Extending a lower bound as orbitals are added: 6 electrons in 6 orbitals of acetyl fluoride with its C2–O bond stretched to 3.05 Å

Acetyl fluoride (C₂H₃FO, SMILES CC(=O)F, with its heavy atoms numbered from the left), with its C2–O bond stretched from 1.18 to 3.05 Å. Its heavy atoms lie in the xy plane. Bond lengths in Å: C1–C2 1.48. We keep 6 electrons in 6 localized RHF/6-31G orbitals, and freeze the other 26. Filled in the mean field: 1 = σ(C1–C2), 2 = sp(C2), 3 = pz(O). Empty: 4 = pz(C2), 5 = p(O), 6 = σ*(C1–C2).

Let a_p and b_p remove an up and a down electron from orbital p, and E_pq = a_p†a_q + b_p†b_q. Then H = Σ h_pq E_pq + ½ Σ (pq|rs) (E_pq E_rs − δ_qr E_ps) is defined by these rounded integrals, with h_pq = h_qp and (pq|rs) = (qp|rs) = (rs|pq). Any others are set to zero. That can drop small repulsion integrals, apart from their mean field, which we add to h. With that and the rounding, this H is only a model of the active space. Energies are in millihartree.
h11 = −2686, h22 = −2415, h33 = −2049, h44 = −2156, h55 = −2079, h66 = −1671, h12 = −151, h15 = −3, h16 = 249, h25 = −29, h26 = 22, h34 = −2, h56 = −3
(11|11) = 716, (11|22) = 426, (11|33) = 146, (11|44) = 493, (11|55) = 155, (11|66) = 639, (22|22) = 666, (22|33) = 205, (22|44) = 541, (22|55) = 223, (22|66) = 436, (33|33) = 801, (33|44) = 166, (33|55) = 717, (33|66) = 147, (44|44) = 592, (44|55) = 178, (44|66) = 484, (55|55) = 792, (55|66) = 157, (66|66) = 619
(12|12) = 16, (14|14) = 35, (16|16) = 153, (24|24) = 77, (25|25) = 11, (26|26) = 30, (35|35) = 40, (46|46) = 32
(11|12) = 7, (11|15) = −14, (11|16) = −17, (11|25) = 33, (11|26) = −44, (11|34) = 2, (22|12) = 14, (22|15) = −3, (22|16) = −109, (22|25) = 52, (22|26) = 30, (22|34) = 2, (22|56) = 6, (33|15) = 13, (33|16) = −14, (33|25) = −45, (33|26) = 9, (33|34) = −8, (33|56) = 4, (44|12) = 20, (44|15) = −7, (44|16) = −117, (44|25) = 44, (44|26) = −2, (44|34) = 3, (44|56) = 4, (55|15) = 15, (55|16) = −17, (55|25) = −50, (55|26) = 11, (55|34) = −6, (55|56) = 4, (66|15) = −13, (66|16) = −7, (66|25) = 34, (66|26) = −31, (66|34) = 2
(12|15) = 2, (12|16) = −18, (12|25) = 2, (12|26) = −14, (12|56) = −2, (14|24) = 31, (14|45) = 3, (14|46) = −31, (15|25) = −2, (16|25) = −12, (16|26) = −15, (16|56) = −6, (23|35) = −3, (24|45) = 8, (24|46) = −25, (25|26) = 2, (26|56) = 4, (45|46) = −2

We have numbered the empty orbitals roughly in order of falling occupation, from a preliminary diagonalization of the whole active space. We begin with orbitals 1 to 4, dropping every term of H that has another, and then bring back the others one at a time. H, E₀, the operators and the sums over orbitals always refer to the orbitals kept so far.

E₀ is the lowest energy of this finite-basis H for 6 electrons with total spin 0. ⟨H⟩ is linear in the moments γ_pq = ⟨E_pq⟩ and Γ(pq|rs) = ⟨E_pq E_rs⟩ − δ_qr γ_ps, the spin-free one- and two-electron reduced density matrices (RDMs). As H is real, we can take the state to be real, with γ_pq = γ_qp and Γ(pq|rs) = Γ(rs|pq) = Γ(qp|sr). Minimizing ⟨H⟩ over all values of the moments that meet a chosen set of necessary conditions is a semidefinite program, and gives a lower bound (the variational 2-RDM method, or bootstrap).

Our operators are the excitations E_pq, the triplet excitations M_pq = √6 b_p†a_q, the singlet pairs S_pq = b_q a_p + b_p a_q, the triplet pairs T_pq = √6 a_q a_p, the hole pairs S† and T†, and c_p = √2 a_p and c†. The square roots only clear fractions. Averaging a state over all directions of its spin leaves γ and Γ unchanged, so we always do so, for trial states too. Then γ and Γ determine the averages of our operators' products. Normal ordering gives
⟨E_pq†E_rs⟩ = δ_pr γ_qs + Γ(qp|rs)
⟨S_pq†S_rs⟩ = Γ(pr|qs) + Γ(ps|qr)
⟨T_pq†T_rs⟩ = Γ(pr|qs) − Γ(ps|qr)
For holes, add 2δ_pq w_rs + 2δ_rs w_pq − δ_ps w_rq − δ_rq w_ps to each Γ(pq|rs), where w = δ − γ.

The N-representability conditions that we impose are:
- Sum rules, two for the number of electrons and one for the total spin: Σ γ_pp = 6, Σ_r Γ(pq|rr) = 5γ_pq and Σ_r Γ(pr|rq) = −γ_pq.
- Box bounds: 0 ≤ γ_pp ≤ 2, 0 ≤ Γ(pp|qq) ≤ 4, and any other γ is within ±1 and Γ within ±2.
- ⟨A†A⟩ ≥ 0 for each single operator A above.
- The square O†O has ⟨O†O⟩ ≥ 0 for every real combination O of the operators in a chosen basis, so that their moment matrix ⟨A†B⟩ is positive semidefinite. It has a block for each type of operator, and the constant 1 counts as type E. Complete blocks give the P (S, T), Q (S†, T†) and G (E, M) conditions. With only two holes, as at the start, Q alone would already be exact.

This H is small enough to diagonalize, so we do that first. To make a trial state, we take the main kets of the exact lowest state, and optimize and round their amplitudes. This trial state, which we don't normalize, gives an upper bound. In its kets, pq creates the singlet pair a_p†b_q† + a_q†b_p†, and pp creates a_p†b_p†.
ψ = 100|11 22 33⟩ − 14|11 33 44⟩ − 2|22 33 44⟩ + |12 33 44⟩
Its energy is U ≈ −9053.174, and its correlation energy, counted from its first ket, is 12.2. The orbitals hold 2.00, 1.96, 2.00 and 0.04 electrons. By the gap we mean U minus the lower bound, and by a gain or loss a rise or fall of the lower bound. We also solve with complete blocks beforehand, and use that bound and E₀ to judge our progress and decide when to stop.

We start with the operators that act only within orbitals {1, 3} or {2, 4}:
Complete blocks: c, c†
Block E: 1, E11, E13, E22, E24, E31, E33, E42, E44
Block M: M11, M13, M22, M24, M31, M33, M42, M44
Block S: all but S12, S14, S23 and S34
Block S†: all but S12†, S14†, S23† and S34†
Block T: T13, T24
Block T†: T13†, T24†
The bound is then −9455.

At each step we look for single operators or small groups that would rule out the current minimizer, and shortlist them, mainly by cheap estimates that use ψ. We try each candidate by solving again, and keep the one that raises the bound most per operator. Those that we show or work through are picked afterwards: the winner, and a sample that favours large gains and violations. Choices are made before rounding, and ties or very near ties are broken arbitrarily. Gains, losses and computed bounds follow from the rounded gaps, so a very small gain or loss shows as zero. Moments, matrix entries, weights and other diagnostics are each rounded from unrounded values, so they can disagree in the last digits, or show as zero when small. Numbers are computed in floating point unless they are called proved. Proved bounds are rounded outwards, and the windows between them come from the printed numbers, as do percentages. By the minimizer we mean the optimal moments, taken near their analytic centre if they aren't unique.

In tables, O combines the new operators, and perhaps some already in the basis, so that its square has a negative average at the minimizer.

Steps 1 and 2, showing only what we keep:
step | gap | add | O | ⟨O†O⟩ | in ψ | gain
1 | 402 | E14 | E14 + E24 | −3.9 | 0.05 | 241
2 | 161.2 | E12 | E12 + E44 | −3.9 | 0.07 | 105.1

The dual solution is a certificate: it writes ⟨H⟩ as the bound plus nonnegative terms, such as weighted squares. A term's slack is its value in ψ, so the slacks add up to the gap and show where the bound, or ψ, falls short. In a tight certificate, an operator's square can therefore have a large weight only if the operator nearly annihilates ψ. A certificate's split into squares isn't unique, so squares that we quote in different places can come from different splits.

Step 3. The gap is 56.1. We try 22 candidates, and show 9.
Slack in each block or other part of the certificate, leaving out any that rounds to zero: box bounds 44, E 7, S† 1, c† 4.
Terms with most slack, taking at most one from each block: 20(2 − Γ(33|34)) has 40.
(a) The minimizer has Γ(34|44) = −2 (0.00 in ψ; coefficient 6 in ⟨H⟩, counting every term with this moment), γ44 = 0.08, Γ(34|43) = −0.08 and Γ(44|44) = 0.06. For O = E34 + E44,
⟨O†O⟩ = [γ44 + Γ(34|43)] + [γ44 + Γ(44|44)] + 2Γ(34|44) = 0.00 + 0.14 − 4.00 = −3.86, against 0.08 in ψ.
Adding E34 would constrain Γ(33|34) and Γ(34|44), whose box-bound terms have slack 40 + 4 = 44. It gains 44.2.
(b) The minimizer has γ44 = 0.08 (0.04 in ψ) and γ12 = 0.04 (0.00 in ψ; coefficient −302 in ⟨H⟩). For A = T14† and B = T24†,
⟨A†A⟩ = 6 − 3γ11 − 3γ44 + Γ(11|44) − Γ(14|41) = 0
⟨A†B⟩ = −3γ12 + Γ(12|44) − Γ(14|42) = −0.20, ⟨B†B⟩ = 6 − 3γ22 − 3γ44 + Γ(22|44) − Γ(24|42) = 0
So O = A + B has ⟨O†O⟩ = −0.40, against 0 in ψ.
Adding T14† gains 6.6.
Gains from other candidates: E43 → 42.1; M21 → 7.1; M34 → 44.2; M43 → 42.7; S34 → 38.0; S23† → 6.6; S34† → 44.2.
We keep E34, which moves an electron from pz(C2) to pz(O). Since E34 puts an electron into the nearly full pz(O), it nearly annihilates ψ, and its square averages to about 0 there. The new certificate has E34 in the square of E34 + 0.04 E44 + 0.04 E11 − 0.17 + …, with weight 246.

Step 4. The gap is 11.91. We try 18 candidates.
Terms with most slack: the square of E14 + 0.17 E24 + 0.17 E42 with weight 181 has 6.9; the square of c1† + 0.63 c2† with weight 182 has 3.7.
As a check, we then solve for each operator not yet in block E, with these gains: E21 → 0.67; E23 → 5.58; E32 → 6.64; E41 → 3.54; E43 → 0.00.
And for each not yet in block M: M12 → 8.92; M14 → 2.56; M21 → 7.86; M23 → 0.00; M32 → 6.62; M34 → 0.00; M41 → 4.03; M43 → 0.00.
And for each not yet in block S: S12 → 3.68; S14 → 0.00; S23 → 0.00; S34 → 0.00.
And for each not yet in block S†: S12† → 5.36; S14† → 0.32; S23† → 6.63; S34† → 0.00.
And for each not yet in block T†: T12† → 0.00; T14† → 6.63; T23† → 6.63; T34† → 0.00.
The best of these is also the best of our candidates. We keep M12, which moves an electron from sp(C2) to σ(C1–C2) and flips its spin. Since M12 puts an electron into the nearly full σ(C1–C2), it nearly annihilates ψ, and its square averages to only 0.0024 there. The new certificate has M12 in the square of M44 + 0.6 M12 + 0.5 M11 + 0.4 M22, with weight 80.

If a square averages to −v at the minimizer, forcing it up to zero should raise the bound by about kv²/2, where k is its stiffness. A new operator often gains more than that, since it allows other squares too. One extra solve gives the stiffness of every square: 1/k = gᵀ(∇²Φ)⁻¹g, where g is the gradient of that average with respect to the independent moments, and Φ = −μ Σ log det is the interior-point solver's barrier, summed over the blocks and scalar inequalities, at the central path's point with μ = gap/200. These estimates can be a poor guide, so we leave them out at steps where box bounds account for much of the gap, and out of a step's table, or its set of worked examples, if that has an estimate far above the gap.

Step 5. The gap is 2.990. We try 18 candidates, and show 8.
Slack by part: single operators 0.07, E 1.80, M 0.06, S† 1.06.
Terms with most slack: the square of E14 + 0.66 E24 + 0.16 E42 with weight 193 has 1.6; the square of S11† − 0.84 S22† − 0.04 S44† with weight 74 has 1.1.
(a) The minimizer has Γ(14|24) = −0.19 (−0.02 in ψ; coefficient 62 in ⟨H⟩) and γ22 = 1.978 (1.961 in ψ). For A = S12†, B = S22† and C = S44†,
⟨A†A⟩ = 2 − γ11 − γ22 + Γ(11|22) + Γ(12|21) = 0
⟨A†B⟩ = −2γ12 + 2Γ(12|22) = −0.010, ⟨B†B⟩ = 4 − 4γ22 + 2Γ(22|22) = 0.04
⟨A†C⟩ = 2Γ(14|24) = −0.38, ⟨B†C⟩ = 2Γ(24|24) = −0.38, ⟨C†C⟩ = 4 − 4γ44 + 2Γ(44|44) = 3.90
So O = A + 0.7B + 0.2C has ⟨O†O⟩ = −0.10, against 0.033 in ψ.
Adding S12† would give the enlarged matrix the lowest eigenvalue −0.078, whose eigenvector's square has stiffness 530, which suggests a gain of 1.6. It gains 2.884.
(b) The minimizer has Γ(14|24) = −0.191 (−0.02 in ψ; coefficient 62 in ⟨H⟩), Γ(11|22) = 3.93, Γ(12|21) = −1.96, Γ(12|22) = 0.00, Γ(22|22) = 1.97, Γ(24|24) = −0.19 and Γ(44|44) = 0.023. For O = S44 + 0.2 S12 + 0.1 S22,
⟨O†O⟩ = 2Γ(44|44) + 0.04[Γ(11|22) + Γ(12|21)] + 0.02Γ(22|22) + 0.8Γ(14|24) + 0.4Γ(24|24) + 0.08Γ(12|22) = 0.046 + 0.079 + 0.039 − 0.153 − 0.076 + 0.000 = −0.065, against 0.071 in ψ.
Adding S12 would give eigenvalue −0.071 and stiffness 310, so we expect 0.78. It gains 1.762.
Gains from other candidates: E32 → 0.161; E41 → 2.143; M14 → 1.769; M41 → 1.432; S14† → 0.505; T23† → 0.170.
We keep S12†, which puts a singlet pair into σ(C1–C2) and sp(C2). The new certificate has S12† in the square of S12† + 0.27 S11† + 0.2 S22† + 0.05 S44†, with weight 336, and its cross terms with S12† supply all of the coefficient 62 of Γ(14|24) in ⟨H⟩.

With 5 operators added, the gap is 0.106. We stop here, and accept this gap against the 0.039 that complete blocks would leave. We try removing each operator in turn, and drop 32 that add little. We keep these, with a gap of 0.106:
Block E: 1, E11, E12, E22, E34, E44
Block M: M11, M12, M22, M44
Block S†: S11†, S12†, S22†, S44†

The sum-of-squares certificate for the conditions that we chose, rounded to rational numbers and verified in exact arithmetic, proves E₀ ≥ −9053.281.

With the trial state, we have proved −9053.281 ≤ E₀ ≤ −9053.174, a window of 0.107, or 0.88% of ψ's correlation energy. Our earlier diagonalization gave E₀ ≈ −9053.213, so the lower bound is off by 0.068 and the upper by 0.039.

Now bring back orbital 5, p(O). That can lower E₀, so the last lower bound need not hold.

As before, we first diagonalize H, solve with complete blocks, and make a trial state:
ψ = 50|11 25 34⟩ + 25|11 24 35⟩ − 13|15 22 34⟩ − 12|11 22 34⟩ − 6|14 22 35⟩ + 3|11 34 55⟩
Its energy is U ≈ −9098.671. The orbitals hold 1.94, 1.09, 1.00, 1.00 and 0.97 electrons.

With the basis that we have, the bound is −10434.

No operator in the basis acts on the new orbital yet. So for as long as box bounds account for over 30% of the gap, we try whole classes of operators that do, and keep the class that gains most per operator if it closes at least a fifth of the gap. The gap is 1335.
Slack by part: box bounds 1292, single operators 13, E 22, M 7, S† 1.
Terms with most slack: 116(2 − Γ(25|55)) has 226; 102(2 − Γ(25|33)) has 221; 88(2 + Γ(22|25)) has 156.
The off-diagonal moments that lower the minimizer's energy most, relative to ψ, are Γ(25|33) = 2 (−0.16 in ψ; coefficient −90 in ⟨H⟩), Γ(25|55) = 2 (0.05 in ψ; coefficient −100 in ⟨H⟩) and Γ(22|25) = −2 (−0.22 in ψ; coefficient 104 in ⟨H⟩).
add | gain
E15, E25, E35, E45 | 1017
E15, E25, E35, E45, E51, E52, E53, E54, E55 | 1149
E51, E52, E53, E54 | 837
M15, M25, M35, M45 | 513
M15, M25, M35, M45, M51, M52, M53, M54, M55 | 706
M51, M52, M53, M54 | 316
S15, S25, S35, S45, S55 | 149
S15†, S25†, S35†, S45†, S55† | 556
T15, T25, T35, T45 | 0
T15†, T25†, T35†, T45† | 0
We keep E15, E25, E35 and E45.

The gap is 318.
Slack by part: box bounds 272, single operators 16, E 23, M 6, S† 1.
Terms with most slack: 40(2 + Γ(35|35)) has 80; 22(2 + Γ(24|45)) has 43.
Off the diagonal, the energy is lowered most by Γ(25|55) = 2 (0.05 in ψ; coefficient −100 in ⟨H⟩), Γ(35|35) = −2 (0.00 in ψ; coefficient 40 in ⟨H⟩), γ25 = 0.89 (−0.16 in ψ; coefficient −58 in ⟨H⟩) and Γ(25|33) = 0.32 (−0.16 in ψ; coefficient −90 in ⟨H⟩).
add | gain
E51, E52, E53, E54 | 113
E51, E52, E53, E54, E55 | 132
M15, M25, M35, M45 | 50
M15, M25, M35, M45, M51, M52, M53, M54, M55 | 168
M51, M52, M53, M54 | 42
S15, S25, S35, S45, S55 | 7
S15†, S25†, S35†, S45†, S55† | 127
T15, T25, T35, T45 | 0
T15†, T25†, T35†, T45† | 2
We keep E51, E52, E53 and E54.

We try the classes once more, but the one that gains most per operator would close less than a fifth of the gap, so we leave it out.

Step 1. The gap is 205.2. We try 32 candidates, and show 11.
Terms with most slack: 22(2 + Γ(24|45)) has 43; the square of E44 + 0.95 E11 − 0.37 E25 − 2.58 + … with weight 48 has 35.
(a) The minimizer has Γ(24|54) = −2 (0.00 in ψ; coefficient 16 in ⟨H⟩), γ22 = 1.83, γ44 = 0.14, γ55 = 1, Γ(22|55) = 1.78, Γ(25|52) = −0.70 and Γ(44|44) = 0. For O = S25† + 0.7 S44†,
⟨O†O⟩ = [2 − γ22 − γ55 + Γ(22|55) + Γ(25|52)] + 0.49[4 − 4γ44 + 2Γ(44|44)] + 2.8Γ(24|54) = 0.25 + 1.69 − 5.60 = −3.66, against 1.4 in ψ.
Adding S25† would constrain Γ(24|54), whose box-bound term has slack 32. It gains 35.8.
(b) The minimizer has Γ(24|45) = −2 (−0.05 in ψ; coefficient 16 in ⟨H⟩), Γ(24|42) = −0.10 and Γ(45|54) = −0.05. For O = E24 + E54,
⟨O†O⟩ = [γ44 + Γ(24|42)] + [γ44 + Γ(45|54)] + 2Γ(24|45) = 0.04 + 0.09 − 4.00 = −3.87, against 1.4 in ψ.
Adding E24 would constrain Γ(24|45) and Γ(24|54), whose box-bound terms have slack 43 + 32 = 75. It gains 70.9.
Gains from other candidates: E31 → 2.8; E41 → 10.6; E55 → 18.8; M15 → 4.0; M25 → 43.1; M34 → 6.1; S25 and S44 → 30.5; S33 and S55 → 41.6; S15† → 11.5.
We keep E24, which moves an electron from pz(C2) to sp(C2).

Step 2. The gap is 134.3. We try 30 candidates, and show 10.
(a) The minimizer has Γ(14|54) = −2 (0.00 in ψ; coefficient 6 in ⟨H⟩), Γ(11|55) = 1.99, Γ(15|51) = −0.99 and Γ(44|44) = 0.00. For O = S44 + 0.9 S15,
⟨O†O⟩ = 2Γ(44|44) + 0.81[Γ(11|55) + Γ(15|51)] + 3.6Γ(14|54) = 0.00 + 0.81 − 7.20 = −6.39, against 0.81 in ψ.
Adding S15 and S44 gains 11.6.
(b) The minimizer has Γ(35|35) = −1.73 (0.00 in ψ; coefficient 40 in ⟨H⟩), Γ(33|33) = 0.10 and Γ(55|55) = 0. For O = S33 + S55,
⟨O†O⟩ = 2Γ(33|33) + 2Γ(55|55) + 4Γ(35|35) = 0.20 + 0.00 − 6.92 = −6.72, against 0.01 in ψ.
Adding S33 and S55 gains 42.9.
(c) The minimizer has Γ(23|53) = 2 (0.00 in ψ; coefficient −6 in ⟨H⟩) and Γ(25|55) = 2.00 (0.05 in ψ; coefficient −100 in ⟨H⟩). For A = S25†, B = S33† and C = S55†,
⟨A†A⟩ = 2 − γ22 − γ55 + Γ(22|55) + Γ(25|52) = 0.29
⟨A†B⟩ = 2Γ(23|53) = 4, ⟨B†B⟩ = 4 − 4γ33 + 2Γ(33|33) = 0
⟨A†C⟩ = −2γ25 + 2Γ(25|55) = 4.10, ⟨B†C⟩ = 2Γ(35|35) = −3.46, ⟨C†C⟩ = 4 − 4γ55 + 2Γ(55|55) = 0
So O = A − B − C has ⟨O†O⟩ = −23, against 0.6 in ψ.
Adding S25†, S33† and S55† gains 77.2, and separately they gain 8.8, 0.0 and 1.0.
Gains from other candidates: E14 → 16.5; E55 → 16.1; M15 → 4.1; M23, M35 and M53 → 48.6; M25 → 3.0; S25 and S33 → 10.5; S25† → 8.8.
We keep S25†, S33† and S55†. To see why S22† and S25† go together, note that S22†|11 34 55⟩ = −S25†|11 25 34⟩. These kets have amplitudes 3 and 50 in ψ, so they cancel in S22† + 0.06 S25†. Its square averages to 0.00054 in ψ, against 0.0087 for S22† alone. The new certificate has S25† in the square of S22† + 0.44 S44† + 0.33 S12† − 0.29 S33† + 0.16 S25† + …, with weight 31, and its cross terms with S25† supply all of the coefficient −6 of Γ(23|53) in ⟨H⟩.

Step 3. The gap is 57.1. We try 29 candidates.
Slack by part: box bounds 32, single operators 3, E 16, M 5, S† 1.
Terms with most slack: 6.0(2 + Γ(14|54)) has 12; 4.0(2 − Γ(13|35)) has 8.
Off the diagonal, the energy is lowered most by Γ(33|34) = 2 (0.00 in ψ; coefficient −16 in ⟨H⟩), Γ(25|44) = −0.38 (−0.16 in ψ; coefficient 88 in ⟨H⟩) and Γ(22|25) = −0.35 (−0.22 in ψ; coefficient 104 in ⟨H⟩).
As a check, we then solve for each operator not yet in block E, with these gains: E13 → 7.8; E14 → 19.7; E21 → 1.9; E23 → 0.6; E31 → 6.3; E32 → 0.0; E33 → 8.2; E41 → 10.1; E42 → 1.8; E43 → 0.4; E55 → 8.2.
And for each not yet in block M: M13 → 0.0; M14 → 0.0; M15 → 6.3; M21 → 0.3; M23 → 0.0; M24 → 0.0; M25 → 0.0; M31 → 0.0; M32 → 0.0; M33 → 0.0; M34 → 2.6; M35 → 0.0; M41 → 0.0; M42 → 0.0; M43 → 2.1; M45 → 0.0; M51 → 3.5; M52 → 0.3; M53 → 0.0; M54 → 0.0; M55 → 0.0.
And for each not yet in block S†: S13† → 0.0; S14† → 0.0; S15† → 13.2; S23† → 0.0; S24† → 0.0; S34† → 6.1; S35† → 0.0; S45† → 0.0.
The best of these is also the best of our candidates. We keep E14, which moves an electron from pz(C2) to σ(C1–C2). The new certificate has E14 in the square of E24 + 0.81 E14 + 0.11 E45 + 0.11 E54, with weight 34, and its cross terms with E14 supply all of the coefficient 6 of Γ(14|45) in ⟨H⟩.

Steps 4 to 8, showing only what we keep:
step | gap | add | O | ⟨O†O⟩ | in ψ | gain
4 | 37.4 | E33 | E15 − 0.8 E33 | −2.5 | 0.64 | 15.6
5 | 21.77 | E42 | E24 + 0.4 E42 | −0.057 | 0.017 | 2.96
6 | 18.81 | M15 | M15 + 0.8 M12 | −0.62 | 0.14 | 4.78
7 | 14.03 | E43 | E25 − E34 − 0.8 E43 + 0.8 E52 | −1.1 | 4.8 | 0.79
8 | 13.24 | M21 | M11 + 0.8 M15 + 0.3 M21 | −0.071 | 0.022 | 0.59

Step 9. The gap is 12.65. We try 39 candidates, and show 6.
Slack by part: single operators 2.5, E 9.7, M 0.2, S† 0.3.
Terms with most slack: the square of E22 + E11 + 0.76 E44 − 3.79 + … with weight 18 has 4.4; the square of T25† with weight 5.2 has 2.4.
Gains from some candidates: M25 → 0.37; M25, M34 and M55 → 0.47; M32 and M45 → 0.00; S22 and S44 → 0.67; S23† and S35† → 0.45; T12† and T15† → 0.17.
A larger group can help where its members can't. So when progress is slow, we may also add many of a block's operators at once, and repeatedly drop those that the certificate needs least. Of the groups along the way that are small enough for one step (never over 14) and keep over 15% of the gain that the pruning starts with, we take the one that gains most per operator. Blocks that are hardly violated or lack fewer than four operators are left out. A dash means that the operators added gain too little to be worth pruning, or that pruning left no such group.
block | lowest eigenvalue if complete | missing operators | gain from all | group left by pruning | its gain | per operator
E | −0.34 | 7 | 0.49 | – | – | –
M | −2.4 | 19 | 2.68 | M23, M25, M33, M34, M54, M55 | 1.80 | 0.30
S | −1.5 | 15 | 2.50 | S14, S22, S24, S44, S45 | 2.08 | 0.42
S† | −1.6 | 8 | 1.31 | S23†, S35† | 0.45 | 0.23
T | −0.070 | 10 | 0.00 | – | – | –
T† | −0.24 | 10 | 0.58 | – | – | –
We keep S14, S22, S24, S44 and S45.

With 23 operators added, the gap is 10.57. We stop here to keep the program small. We try removing each operator in turn, and drop E35, E53 and M44, which add little. The gap is then 10.63.

The sum-of-squares certificate for the conditions that we chose, rounded to rational numbers and verified in exact arithmetic, proves E₀ ≥ −9109.30.

With the trial state, we have proved −9109.30 ≤ E₀ ≤ −9098.67, a window of 10.63. Our earlier diagonalization gave E₀ ≈ −9099.23, so the lower bound is off by 10.07 and the upper by 0.56.

Now bring back orbital 6, σ*(C1–C2).

As before, we first diagonalize H, solve with complete blocks, and make a trial state:
ψ = 50|11 25 34⟩ + 25|11 24 35⟩ − 13|15 22 34⟩ − 12|11 22 34⟩ − 6|14 22 35⟩ − 4|25 34 66⟩ + 3|11 34 55⟩ − 2|24 35 66⟩ + |14 25 36⟩ + |15 23 46⟩ − |22 34 56⟩
Its energy is U ≈ −9111.264. The orbitals hold 1.92, 1.09, 1.00, 1.00, 0.97 and 0.01 electrons, each rounded separately.

With the basis that we have, the bound is −12903.

The gap is 3792.
Off the diagonal, the energy is lowered most by Γ(16|44) = 2 (0.00 in ψ; coefficient −234 in ⟨H⟩), Γ(16|22) = 2 (0.01 in ψ; coefficient −218 in ⟨H⟩), γ16 = −0.80 (0.00 in ψ; coefficient 498 in ⟨H⟩) and Γ(16|16) = −2 (−0.14 in ψ; coefficient 153 in ⟨H⟩).
add | gain
E16, E26, E36, E46, E56 | 1957
E16, E26, E36, E46, E56, E61, E62, E63, E64, E65, E66 | 3733
E61, E62, E63, E64, E65 | 1841
M16, M26, M36, M46, M56 | 1179
M16, M26, M36, M46, M56, M61, M62, M63, M64, M65, M66 | 1953
M61, M62, M63, M64, M65 | 799
S16, S26, S36, S46, S56, S66 | 1164
S16†, S26†, S36†, S46†, S56†, S66† | 1695
T16, T26, T36, T46, T56 | 11
T16†, T26†, T36†, T46†, T56† | 7
We keep E16, E26, E36, E46 and E56.

The gap is 1835.
Terms with most slack: 153(2 + Γ(16|16)) has 284; the square of T35† with weight 114 has 232.
Off the diagonal, the energy is lowered most by Γ(16|16) = −2 (−0.14 in ψ; coefficient 153 in ⟨H⟩), Γ(16|22) = 0.59 (0.01 in ψ; coefficient −218 in ⟨H⟩) and Γ(26|66) = 2 (0.00 in ψ; coefficient −62 in ⟨H⟩).
add | gain
E61, E62, E63, E64, E65 | 745
E61, E62, E63, E64, E65, E66 | 1776
M16, M26, M36, M46, M56 | 338
M16, M26, M36, M46, M56, M61, M62, M63, M64, M65, M66 | 927
M61, M62, M63, M64, M65 | 236
S16, S26, S36, S46, S56, S66 | 596
S16†, S26†, S36†, S46†, S56†, S66† | 898
T16, T26, T36, T46, T56 | 107
T16†, T26†, T36†, T46†, T56† | 38
We keep E61, E62, E63, E64, E65 and E66.

Step 1. The gap is 59.0. We try 29 candidates, and show 12.
Terms with most slack: the square of E16 − 0.4 E44 − 0.39 E22 + 1.08 + … with weight 299 has 19.
(a) The minimizer has Γ(14|46) = 0.33 (0.05 in ψ; coefficient −62 in ⟨H⟩), Γ(11|44) = 1.68, Γ(14|41) = −0.76, Γ(16|44) = 0.07, Γ(44|66) = 0.01 and Γ(46|64) = −0.01. For O = S46 − 0.4 S14,
⟨O†O⟩ = [Γ(44|66) + Γ(46|64)] + 0.16[Γ(11|44) + Γ(14|41)] − 0.8[Γ(14|46) + Γ(16|44)] = 0.000 + 0.147 − 0.320 = −0.173, against 0.11 in ψ.
Adding S46 would give eigenvalue −0.16 and stiffness 230, so we expect 2.9. It gains 5.5.
(b) The minimizer has Γ(11|44) = 1.68 (1.92 in ψ) and Γ(14|41) = −0.76 (−0.99 in ψ; coefficient 35 in ⟨H⟩). For A = T14†, B = T24† and C = T46†,
⟨A†A⟩ = 6 − 3γ11 − 3γ44 + Γ(11|44) − Γ(14|41) = 0.08
⟨A†B⟩ = −3γ12 + Γ(12|44) − Γ(14|42) = −0.55, ⟨B†B⟩ = 6 − 3γ22 − 3γ44 + Γ(22|44) − Γ(24|42) = 1.71
⟨A†C⟩ = 3γ16 + Γ(14|46) − Γ(16|44) = 0.47, ⟨B†C⟩ = 3γ26 + Γ(24|46) − Γ(26|44) = 0.15, ⟨C†C⟩ = 6 − 3γ44 − 3γ66 + Γ(44|66) − Γ(46|64) = 3.21
So O = A + 0.3B − 0.2C has ⟨O†O⟩ = −0.17, against 0.12 in ψ.
Adding T14†, T24† and T46† would give eigenvalue −0.16 and stiffness 150, so we expect 1.9. They gain 2.6.
(c) The minimizer has Γ(25|43) = 1.28 (0.00 in ψ; coefficient 0 in ⟨H⟩), Γ(22|44) = 0.98, Γ(23|45) = 0, Γ(24|42) = −0.89, Γ(33|55) = 0.82 and Γ(35|53) = −0.81. For O = S24 − S35,
⟨O†O⟩ = [Γ(22|44) + Γ(24|42)] + [Γ(33|55) + Γ(35|53)] − 2[Γ(23|45) + Γ(25|43)] = 0.09 + 0.01 − 2.56 = −2.46, against 0.10 in ψ.
Adding S35 would give eigenvalue −1.2 and stiffness 0.14, so we expect 0.1. It gains 0.0. The new minimizer satisfies this square mainly by moving Γ(23|45) from 0 to −1.28.
Gains from other candidates: E21 → 13.7; M16 → 8.3; M25 → 0.3; M26 → 1.5; M52 → 0.5; M61 → 4.4; S24† and S35† → 0.0; S26† → 5.1; S66† → 7.8.
We keep E21, which moves an electron from σ(C1–C2) to sp(C2). The new certificate has E21 in the square of E11 + 0.94 E66 + 0.26 E21 + 0.07 E22 − 2.33 + …, with weight 216, and its cross terms with E21 supply −249 of the coefficient −302 of γ12 in ⟨H⟩.

Step 2. The gap is 45.3. We try 30 candidates, and show 9.
(a) The minimizer has Γ(46|46) = −0.08 (0.00 in ψ; coefficient 32 in ⟨H⟩), Γ(44|44) = 0.00 and Γ(66|66) = 0.00. For O = S44 + S66,
⟨O†O⟩ = 2Γ(44|44) + 2Γ(66|66) + 4Γ(46|46) = 0.00 + 0.00 − 0.32 = −0.32, against 0.023 in ψ.
Adding S66 would give eigenvalue −0.25 and stiffness 38, so we expect 1.2. It gains 1.5.
(b) The minimizer has Γ(16|16) = −0.35 (−0.14 in ψ; coefficient 153 in ⟨H⟩), γ11 = 1.920, γ66 = 0.03 and Γ(11|11) = 1.862. For O = S11† + 0.2 S66†,
⟨O†O⟩ = [4 − 4γ11 + 2Γ(11|11)] + 0.04[4 − 4γ66 + 2Γ(66|66)] + 0.8Γ(16|16) = 0.044 + 0.155 − 0.280 = −0.081, against 0.069 in ψ.
Adding S66† would give eigenvalue −0.16 and stiffness 340, so we expect 4.4. It gains 7.5.
Gains from other candidates: E35 → 0.2; E41 → 3.2; M23 and M54 → 0.0; M25 → 0.1; S35 → 0.0; S46 → 3.2; S55 → 0.1.
We keep S66†, which puts a singlet pair into σ*(C1–C2). Note that S11†|25 34 66⟩ = S66†|11 25 34⟩. These kets have amplitudes −4 and 50 in ψ, so they cancel in S11† + 0.08 S66†. Its square averages to 0.0044 in ψ, against 0.025 for S11† alone. The new certificate has S66† in the square of S11† + 0.31 S12† + 0.22 S22† + 0.12 S66† + …, with weight 114, and its cross terms with S66† supply 57 of the coefficient 153 of Γ(16|16) in ⟨H⟩.

Steps 3 to 10, showing only what we keep:
step | gap | add | O | ⟨O†O⟩ | in ψ | gain
3 | 37.8 | S46 | S46 − 0.4 S14 | −0.15 | 0.11 | 4.5
4 | 33.3 | S66 | S44 + S66 | −0.54 | 0.023 | 1.9
5 | 31.4 | S11 | S66 + 0.1 S11 | −0.060 | 0.0029 | 4.8
6 | 26.56 | M66 | M66 + 0.9 M11 + 0.2 M21 | −0.048 | 0.021 | 1.17
7 | 25.39 | T14†, T24† | T14† + 0.3 T24† | −0.048 | 0.026 | 1.36
8 | 24.03 | S25 | S44 + 0.2 S22 + 0.2 S25 | −0.028 | 0.038 | 0.59
9 | 23.44 | S26† | S11† − 0.4 S22† − 0.2 S26† + 0.1 S66† | −0.029 | 0.031 | 0.87
10 | 22.57 | S12 | S66 − 0.8 S44 + 0.1 S11 − 0.1 S12 | −0.016 | 0.011 | 0.44

Step 11. The gap is 22.13. We try 48 candidates, and show 5.
Off the diagonal, the energy is lowered most by Γ(22|25) = −0.40 (−0.21 in ψ; coefficient 104 in ⟨H⟩), Γ(11|25) = −0.48 (−0.32 in ψ; coefficient 66 in ⟨H⟩), Γ(16|16) = −0.20 (−0.14 in ψ; coefficient 153 in ⟨H⟩) and Γ(25|33) = −0.07 (−0.16 in ψ; coefficient −90 in ⟨H⟩).
Gains from some candidates: M25, M33 and M34 → 0.16; M25 and M55 → 0.22; S35 → 0.06; S14† and S35† → 0.00; T46† → 0.33.
We again try pruning whole blocks.
block | lowest eigenvalue if complete | missing operators | gain from all | group left by pruning | its gain | per operator
E | −0.33 | 8 | 0.69 | – | – | –
M | −2.4 | 30 | 5.17 | M16, M44, M61 | 1.93 | 0.64
S | −1.4 | 11 | 0.90 | S26, S56 | 0.24 | 0.12
S† | −1.6 | 12 | 1.41 | S14†, S46† | 0.37 | 0.19
T | −0.14 | 15 | 0.54 | – | – | –
T† | −0.17 | 13 | 0.47 | – | – | –
We keep M16, M44 and M61.

With 25 operators added, the gap is 20.20. We stop here, and accept this gap against the 12.68 that complete blocks would leave. We try removing each operator in turn, and drop E36, E63, M12, M15, M22, M66 and S26†, which add little. The gap is then 20.82.

The sum-of-squares certificate for the conditions that we chose, rounded to rational numbers and verified in exact arithmetic, proves E₀ ≥ −9132.09. These are some of its main squares:
weight | operator | slack
576 | E11 + 0.96 E66 + 0.7 E44 − 3.3 + … | 2.5
272 | E16 − 0.33 E22 − 0.31 E44 + 0.64 + … | 1.7
152 | E22 + 0.72 E44 + 0.33 E12 − 1.78 + … | 0.6
113 | M16 − 0.1 M61 + 0.07 M44 + 0.07 M21 + … | 1.5
46 | T14† + 0.28 T24† | 1.1
Note that E44|11 25 34⟩ = |11 25 34⟩. So this ket of ψ is annihilated by E44 − 1. Its square averages to 0 in ψ, against 1.0 for E44 alone.

With the trial state, we have proved −9132.09 ≤ E₀ ≤ −9111.26, a window of 20.83. Our earlier diagonalization gave E₀ ≈ −9113.66, so the lower bound is off by 18.43 and the upper by 2.40.

Here is a summary, with the gaps that complete blocks would leave, alone and with the T1 and T2 conditions (⟨O†O + OO†⟩ ≥ 0 for every cubic O):
orbitals | operators kept | gap | with P, Q and G | with T1 and T2 too
4 | 14 | 0.106 | 0.039 | 0.039
5 | 34 | 10.63 | 4.06 | 0.688
6 | 52 | 20.82 | 12.68 | 2.873